A one-dimensional complex A₃B₂ with contact forces

The real line holds three bosons A of mass 1 and charge −1 and two bosons B of mass 4 and charge 1. H = Σpᵢ²/2mᵢ + Σgᵢⱼδ(xᵢ − xⱼ) over ten pairs (ħ = 1), with the charges' products g(AA) = 1, g(AB) = −1 and g(BB) = 1. Is A₃B₂ stable, and where is the bottom E of its spectrum?

Decimal bounds are rounded outwards (lower ones down, upper ones up). Percentages come from the printed bounds.

A pair of reduced mass μ has the cusp exp(−κ|x|), with κ = −μg: κ(AA) = −1 × 1/2 = −1/2, κ(AB) = 1 × 4/5 = 4/5 and κ(BB) = −1 × 2 = −2. So AB is bound at −½ × 4/5 × 1 = −2/5.

Hall–Post: the internal kinetic energy is the sum of the pairs' relative ones with weights (mᵢ + mⱼ)/11, and each weight divides that pair's energy. Dropping the AA and BB repulsion leaves E ≥ −6 × (2/5)/(5/11) = −132/25 = −5.2800.

Barta: E is at least the least Hψ/ψ of any positive ψ. The product ψ of the ten cusps cancels every δ, and decays in each gap at the rate a = Σκ of the pairs spanning it. With vᵢ = −∂ᵢ ln ψ/mᵢ, the six orderings up to reflection have
ordering | a | v | Hψ/ψ = −Σ½mv²
AAABB | 3/5, 11/5, 24/5, 2/5 | −3/5, −8/5, −13/5, 11/10, 1/10 | −9/50 − 32/25 − 169/50 − 121/50 − 1/50 = −182/25
AABAB | 3/5, 11/5, −3/5, 2/5 | −3/5, −8/5, 7/10, −1, 1/10 | −9/50 − 32/25 − 49/50 − 1/2 − 1/50 = −74/25
AABBA | 3/5, 11/5, −3/5, 3/5 | −3/5, −8/5, 7/10, −3/10, 3/5 | −9/50 − 32/25 − 49/50 − 9/50 − 9/50 = −14/5
ABAAB | 3/5, −3/5, −3/5, 2/5 | −3/5, 3/10, 0, −1, 1/10 | −9/50 − 9/50 − 1/2 − 1/50 = −22/25
ABABA | 3/5, −3/5, −3/5, 3/5 | −3/5, 3/10, 0, −3/10, 3/5 | −9/50 − 9/50 − 9/50 − 9/50 = −18/25
BAAAB | 2/5, −3/5, −3/5, 2/5 | −1/10, 1, 0, −1, 1/10 | −1/50 − 1/2 − 1/2 − 1/50 = −26/25
The least value, in AAABB, proves E ≥ −182/25 = −7.2800. The rate between AB and A₂B is −3/5, so ψ is not normalizable and is no trial state.

The v need not be a gradient. Squaring ∂ᵢ + mᵢvᵢ proves E ≥ −max Σ½mv² whenever the separation speeds of two neighbours, before and after their exchange, add up to at least −2g: −2 for AA, 2 for AB and −2 for BB. The optimum rounds to this, with v reversed and negated in mirror images.
ordering | v | Σ½mv²
AAABB | −0.01, −0.51, −1.51, 0.5, 0 | 1.77015
AABAB | −0.34, −1.34, −0.15, −0.16, 0.61 | 1.7576
AABBA | −0.27, −1.27, 0.39, −0.24, 0.99 | 1.75235
ABAAB | −0.93, −0.37, 0.44, −0.56, 0.63 | 1.75365
ABABA | −1.15, −0.34, 0, 0.34, 1.15 | 1.7849
BAAAB | −0.44, 1, 0, −1, 0.44 | 1.7744
In AABBA, for instance, AA has 2 × (−1) = −2, AB has 1.66 + 0.34 = 2 with ABABA, BB has 2 × (−0.63) = −1.26 and BA has 1.23 + 0.77 = 2 with AABAB. Hence E ≥ −1.7849.

For an upper bound, let the rate in a gap depend freely on the two groups that it separates: a = 0.77 for A–A₂B₂, 1.6 for B–A₃B, 2.1 for A₂–AB₂, 0.96 for AB–A₂B and 3.9 for B₂–A₃.
ordering | probability, rounded to sum to 1 | v | Σ½mv² | contacts Σga
AAABB | 0.0296 | −0.77, −1.33, −1.8, 0.575, 0.4 | 3.782 | 0.77 + 2.1 − 3.9 + 1.6 = 0.57
AABAB | 0.1203 | −0.77, −1.33, 0.285, −0.64, 0.4 | 1.868 | 0.77 − 2.1 − 0.96 − 1.6 = −3.89
AABBA | 0.2500 | −0.77, −1.33, 0.285, 0.0475, 0.77 | 1.644 | 0.77 − 2.1 + 0.96 − 0.77 = −1.14
ABAAB | 0.2632 | −0.77, −0.0475, 0, −0.64, 0.4 | 0.8258 | −0.77 − 0.96 + 0.96 − 1.6 = −2.37
ABABA | 0.2735 | −0.77, −0.0475, 0, 0.0475, 0.77 | 0.6019 | −0.77 − 0.96 − 0.96 − 0.77 = −3.46
BAAAB | 0.0634 | −0.4, 0.64, 0, −0.64, 0.4 | 1.050 | −1.6 + 0.96 + 0.96 − 1.6 = −1.28
The unrounded entries give E ≤ −1.1909, and sums of 3, 8 and 24 such functions, with identical particles told apart and then symmetrized, give −1.2239, −1.2907 and −1.3090 (8.1 s).

Against E ≤ −1.3090, relative gaps are 303% for Hall–Post, 456% for Barta and 35% for the unrounded v, whose bound is −1.7612 (20 ms). Dropping the AA repulsion lowers that to −2.902. Dropping the BB repulsion lowers that to −2.012.

The same bound on the fragments gives thresholds of at least −1.4596 for A + A₂B₂, at least −1.0004 for AB + A₂B, at least −0.9236 for A₂ + AB₂, at least −0.7130 for B + A₃B and 0 for B₂ + A₃. The upper bound is not below the value for A + A₂B₂, so stability is left open.